Building a superpotential for a harmonic trap with a Gaussian dimple in two dimensions, one function at a time

In the continuum in two dimensions, H = −½∇² + V(r) (ħ = 1, unit mass), with V(r) = r²/2 − 5e^(−2r²). Bound the lowest level E with m = 0 and with |m| = 2 by factorizing H. Errors are relative to the kinetic energy.

Bounds are rounded outwards (lower ones down, upper ones up). Errors come from the printed numbers, unless stated otherwise.

For m = 0 and any φ(r), let A = d/dr − 1/(2r) + φ. On reduced radial functions H = ½A†A + L, where L = V + ½(φ′ + φ/r − φ²), so E ≥ inf L (Barta), as A†A ≥ 0. If the solution of Au = 0 has a finite norm and energy, it gives the upper bound ⟨L⟩. Maximizing inf L is a convex problem. Of 33 candidate terms, each step adds the one that does best and can be rounded and proved in interval arithmetic, with near ties going to the shorter formula. A few of the others, picked by rank, are compared with it, using unrounded and uncertified optima. The tables give each step's bounds, L at a few radii, and the time to round and prove the lower bound. Errors are measured from the middle of the node count's interval.

1. Alone, r e^(−0.5r) leaves an error of 15%. Using r/(1 + r²) instead would make it 1.4 times as large, and using r/√(1 + r²) instead would make it 1.5 times as large. With φ = 3.85r e^(−0.5r), L = 0.5r² + 3.85e^(−0.5r) − 0.9625r e^(−0.5r) − 7.41125r²e^(−r) − 5e^(−2r²) ≥ −1.57, tightest at r ≈ 0.28 and 1.6.
2. Adding r e^(−r²) removes 64% of the error. That gain would be 91% as large with r/(1 + r²), under 1% with e^(−r) and under 1% with a constant. With φ = 3.6r e^(−0.5r) + 0.55r e^(−r²), L = 0.5r² + 3.6e^(−0.5r) − 0.9r e^(−0.5r) − 6.48r²e^(−r) + 0.55e^(−r²) − 0.55r²e^(−r²) − 1.98r²e^(−r(0.5 + r)) − 5e^(−2r²) − 0.15125r²e^(−2r²) ≥ −1.444, tightest at r ≈ 0.45 and 1.3.
3. Adding r/√(4 + r²) removes 90% of the error. That gain would be 96% as large with r e^(−r), under 1% with √(2 + r) and under 1% with a constant. With φ = 0.2r e^(−0.5r) + 1.6r e^(−r²) + 3.6786r/√(4 + r²), φ′ = 0.1(2 − r)e^(−0.5r) + 1.6(1 − 2r²)e^(−r²) + 14.7144/(4 + r²)^(3/2) and L ≥ −1.3795, tightest at r ≈ 0.26 and 0.93.
4. Adding r/(4 + r²) removes 51% of the error. That gain would be 95% as large with r e^(−0.25r²). With φ = 0.1r e^(−0.5r) + 1.79r e^(−r²) + 5.23r/√(4 + r²) − 3.483r/(4 + r²), φ′ = 0.05(2 − r)e^(−0.5r) + 1.79(1 − 2r²)e^(−r²) + 20.92/(4 + r²)^(3/2) + 3.483(2 + r)(r − 2)/(4 + r²)² and L ≥ −1.376, tightest at r ≈ 0.29 and 0.82.
5. Adding r e^(−r) removes 60% of the error. That gain would be 95% as large with r/√(1 + r²). With φ = 6r e^(−0.5r) + 1.83r e^(−r²) + 2.27r/√(4 + r²) − 9.188r/(4 + r²) − 3.042r e^(−r), φ′ = (6 − 3r)e^(−0.5r) + 1.83(1 − 2r²)e^(−r²) + 9.08/(4 + r²)^(3/2) + 9.188(2 + r)(r − 2)/(4 + r²)² + 3.042(r − 1)e^(−r) and L ≥ −1.374, tightest at r ≈ 0, 0.40 and 0.95.

A validated node count gives −1.37264020 < E < −1.37264019, with a kinetic energy near 1.36.
step | lower | error | upper | error | L(0.04) | L(0.23) | L(0.49) | L(0.85) | L(2) | time
1 | −1.57 | 15% | u ∉ L² | – | −1.26 | −1.55 | −1.42 | −1.12 | −1.31 | 30 ms
2 | −1.444 | 5.2% | u ∉ L² | – | −0.955 | −1.321 | −1.440 | −1.371 | −0.931 | 0.3 s
3 | −1.3795 | 0.50% | −1.37249 | 0.011% | −1.3663 | −1.3792 | −1.3741 | −1.3784 | −1.017 | 0.1 s
4 | −1.376 | 0.25% | −1.372617 | 0.0017% | −1.3685 | −1.3756 | −1.3745 | −1.3758 | −1.3128 | 0.2 s
5 | −1.374 | 0.10% | −1.3726381 | 0.00015% | −1.3721 | −1.3724 | −1.3736 | −1.3735 | −1.3705 | 0.3 s

Refitting without one term multiplies the final unrounded error by 2.5 (r e^(−0.5r)), 30 (r e^(−r²)), 1.7 (r/√(4 + r²)), 3.7 (r/(4 + r²)) and 2.4 (r e^(−r)). At step 4 the dual optimum (uncertified), the lowest-energy distribution that these terms can't rule out, puts probabilities 0.590, 0.405 and 0.005 at r ≈ 0.301, 0.863 and 2.41. Its ⟨r⟩ ≈ 0.539 and ⟨V⟩ ≈ −2.73 compare with the true 0.536 and −2.73.

For |m| = 2, L = V + ½(φ′ + 5φ/r − φ²).

1. Alone, √(0.5 + r) leaves an error of 7.1%. Using √r instead would make it 1.5 times as large, and using r/√(0.25 + r²) instead would make it 2.1 times as large. With φ = 1.27√(0.5 + r), L = −0.403225 − 0.80645r + 0.5r² + 3.175√(0.5 + r)/r + 0.3175/√(0.5 + r) − 5e^(−2r²) ≥ 2.63, tightest at r ≈ 1.7. Here u = r^(5/2) exp(−127(0.5 + r)^(3/2)/150).
2. Adding r/(4 + r²) removes 56% of the error. That gain would be 99% as large with r e^(−0.5r). With φ = 2.4√(0.5 + r) − 6.37r/(4 + r²), L = −1.44 − 2.88r + 0.5r² + 6√(0.5 + r)/r + 0.6/√(0.5 + r) + 15.288r√(0.5 + r)/(4 + r²) − 19.11/(4 + r²) − 13.91845r²/(4 + r²)² − 5e^(−2r²) ≥ 2.702, tightest at r ≈ 0.92 and 1.9. Here u = r^(5/2) (4 + r²)^(3.185) exp(−1.6(0.5 + r)^(3/2)).
3. Adding r e^(−4r²) removes 57% of the error. That gain would be 38% as large with r/√(1 + r²). With φ = 2.6√(0.5 + r) − 7.66r/(4 + r²) − 2.6r e^(−4r²), φ′ = 1.3/√(0.5 + r) + 7.66(2 + r)(r − 2)/(4 + r²)² + 2.6(8r² − 1)e^(−4r²) and L ≥ 2.734, tightest at r ≈ 1.4.

A validated node count gives 2.758283 < E < 2.758284, with a kinetic energy near 1.80.
step | lower | error | upper | error | L(0.5) | L(1) | L(1.5) | L(2) | L(3) | time
1 | 2.63 | 7.1% | 2.779 | 1.2% | 2.95 | 2.76 | 2.67 | 2.69 | 3.83 | 30 ms
2 | 2.702 | 3.1% | 2.7668 | 0.47% | 3.922 | 2.708 | 2.720 | 2.706 | 2.871 | 70 ms
3 | 2.734 | 1.3% | 2.75908 | 0.044% | 2.783 | 2.785 | 2.734 | 2.743 | 2.747 | 0.1 s

At step 2 the dual optimum (uncertified), the lowest-energy distribution that these terms can't rule out, puts probabilities 0.42 and 0.58 at r ≈ 0.919 and 1.89. Its ⟨r⟩ ≈ 1.48 and ⟨V⟩ ≈ 0.823 compare with the true 1.52 and 0.956.

These factorizations alone put the excitation energy between 4.106 and 4.134.